Bottom of the lowest band, from local energies, in a base-centred orthorhombic lattice with space group Cmcm

A particle in the infinite continuum has H = −∇² + V, where

V = 0.2 C₁ + 0.4 C₂ − 0.4 C₃
C₁ = cos 2z
C₂ = cos x cos y
C₃ = cos x sin y sin z

The coordinates are the phases bᵢ·r of the conventional cell's reciprocal basis, so ∇² = ∂x² + 1.5∂y² + 0.5∂z², with energies in units of ħ²b₁²/2m. Reciprocal vectors G = (h, j, l) have integer entries with h + j even, and |G|² = h² + 1.5j² + 0.5l². Bound the least energy E₀, which is measured from V's mean.

Bounds are rounded outwards (lower ones down, upper ones up). Percentages come from the printed numbers.

Term by term V ≥ −(0.2×1 + 0.4×1 + 0.4×1) = −1, and subdividing the cell proves V ≥ v = −0.766. To improve on E₀ ≥ −0.766, write H = (∇ + ∇S)†·(∇ + ∇S) + ε, with S real and periodic. Here ε = V + ∇²S − |∇S|² is the local energy of exp(−S). The first term is nonnegative and annihilates exp(−S), so min ε ≤ E₀ ≤ max ε (Barta).

Build S from C₁, C₂ and C₃. Each symmetrized wave C below has −∇²C = tC, so its coefficient in ∇Cᵢ·∇Cⱼ is that in CᵢCⱼ times (tᵢ + tⱼ − t)/2.

wave | t | size at most
C₁ | 2 | 1
C₂ | 2.5 | 1
C₃ | 3 | 1
C₄ = cos 2x | 4 | 1
C₅ = cos x cos y cos 2z | 4.5 | 1
C₆ = cos 2x cos 2z | 6 | 1
C₇ = cos 2y | 6 | 1
C₈ = sin 2y sin z | 6.5 | 1
C₉ = cos x sin y sin 3z | 7 | 1
C₁₀ = cos 2y cos 2z | 8 | 1
C₁₁ = cos 4z | 8 | 1
C₁₂ = cos 2x cos 2y | 10 | 1
C₁₃ = cos 2x sin 2y sin z | 10.5 | 1
C₁₄ = cos 2x cos 2y cos 2z | 12 | 1

C₁² = 1/2 + (1/2) C₁₁, so |∇C₁|² = 1 − C₁₁
C₁C₂ = C₅, so ∇C₁·∇C₂ = 0
C₁C₃ = −(1/2) C₃ + (1/2) C₉, so ∇C₁·∇C₃ = −(1/2) C₃ − (1/2) C₉
C₂² = 1/4 + (1/4) C₄ + (1/4) C₇ + (1/4) C₁₂, so |∇C₂|² = 5/8 + (1/8) C₄ − (1/8) C₇ − (5/8) C₁₂
C₂C₃ = (1/4) C₈ + (1/4) C₁₃, so ∇C₂·∇C₃ = −(1/8) C₈ − (5/8) C₁₃
C₃² = 1/8 − (1/8) C₁ + (1/8) C₄ − (1/8) C₆ − (1/8) C₇ + (1/8) C₁₀ − (1/8) C₁₂ + (1/8) C₁₄, so |∇C₃|² = 3/8 − (1/4) C₁ + (1/8) C₄ − (1/8) C₁₀ + (1/4) C₁₂ − (3/8) C₁₄

For S = s₁C₁ + s₂C₂ + s₃C₃, ε has mean −s₁² − 0.625 s₂² − 0.375 s₃², and its terms include C₁ times 0.2 − 2 s₁ + 0.25 s₃², C₂ times 0.4 − 2.5 s₂ and C₃ times −0.4 − 3 s₃ + s₁s₃.

The coefficients 0.1, 0.16 and −2/15 would make ∇²S cancel V. Tuned for a term-by-term estimate, S = 0.1 C₁ + 0.16 C₂ − 0.14 C₃ gives
ε = −0.03335 + 0.0049 C₁ + 0.006 C₃ − 0.00565 C₄ + 0.0032 C₇ − 0.0056 C₈ − 0.014 C₉ + 0.00245 C₁₀ + 0.01 C₁₁ + 0.0111 C₁₂ − 0.028 C₁₃ + 0.00735 C₁₄.
The waves add up to at most 0.09825 in size, so E₀ ≥ −0.1316.

Subdivision proves −0.0837 ≤ ε ≤ 0.014 everywhere.

Since min ε is concave in S, it can be maximized numerically, and then proved by subdivision. The listed waves join S in order of their terms' sizes in the last ε above. The shortfall is measured from the upper end of −0.033445 ≤ E₀ ≤ −0.033444, which Ritz's method and a Schur complement give in 679 fully symmetric functions (the ground state is positive, so it has that symmetry).

waves in S | rounded coefficients of C₁, C₂, C₃ | E₀ ≥ | relative shortfall | time
C₁, C₂ and C₃ | 0.10, 0.15, −0.13 | −0.0796 | 138% | 88 ms
+ C₉, C₁₃ | 0.094, 0.16, −0.14 | −0.0606 | 81% | 0.1 s
+ C₁₁, C₁₂, C₁₄ | 0.10, 0.16, −0.14 | −0.0416 | 24% | 0.3 s
+ C₄, C₅, C₆, C₇, C₈, C₁₀ | 0.10, 0.16, −0.14 | −0.0357 | 6.7% | 0.8 s
+ 14 more from the previous row's ε | 0.10, 0.16, −0.14 | −0.03364 | 0.59% | 0.99 s

Second-order perturbation theory gives −0.2²×(1/2)/2 − 0.4²×(1/4)/2.5 − 0.4²×(1/8)/3 ≈ −0.03267, which is provably too high, by about 2.3% of |E₀|.

Scale V by λ, and compare the first row's bound and relative shortfall with those of the Schur complement on the 4 functions of least t, which lowers λV among the rest to a floor proved afresh for each λ. Barta's bounds use the unrounded coefficients.

λ | E₀ at most | floor of λV | rounded coefficients in S | Barta | Schur
0.25 | −0.002055163 | −0.192 | 0.025, 0.040, −0.034 | −0.00499 (143%) | −0.002055207 (0.0021%)
1 | −0.033444 | −0.766 | 0.10, 0.15, −0.13 | −0.0796 (138%) | −0.033496 (0.16%)
4 | −0.543 | −3.07 | 0.32, 0.45, −0.44 | −0.977 (80%) | −0.621 (14%)
16 | −5.98 | −12.3 | 0.71, 1.1, −1.0 | −7.11 (19%) | −10.27 (72%)

Barta's bound is the higher only at λ = 16.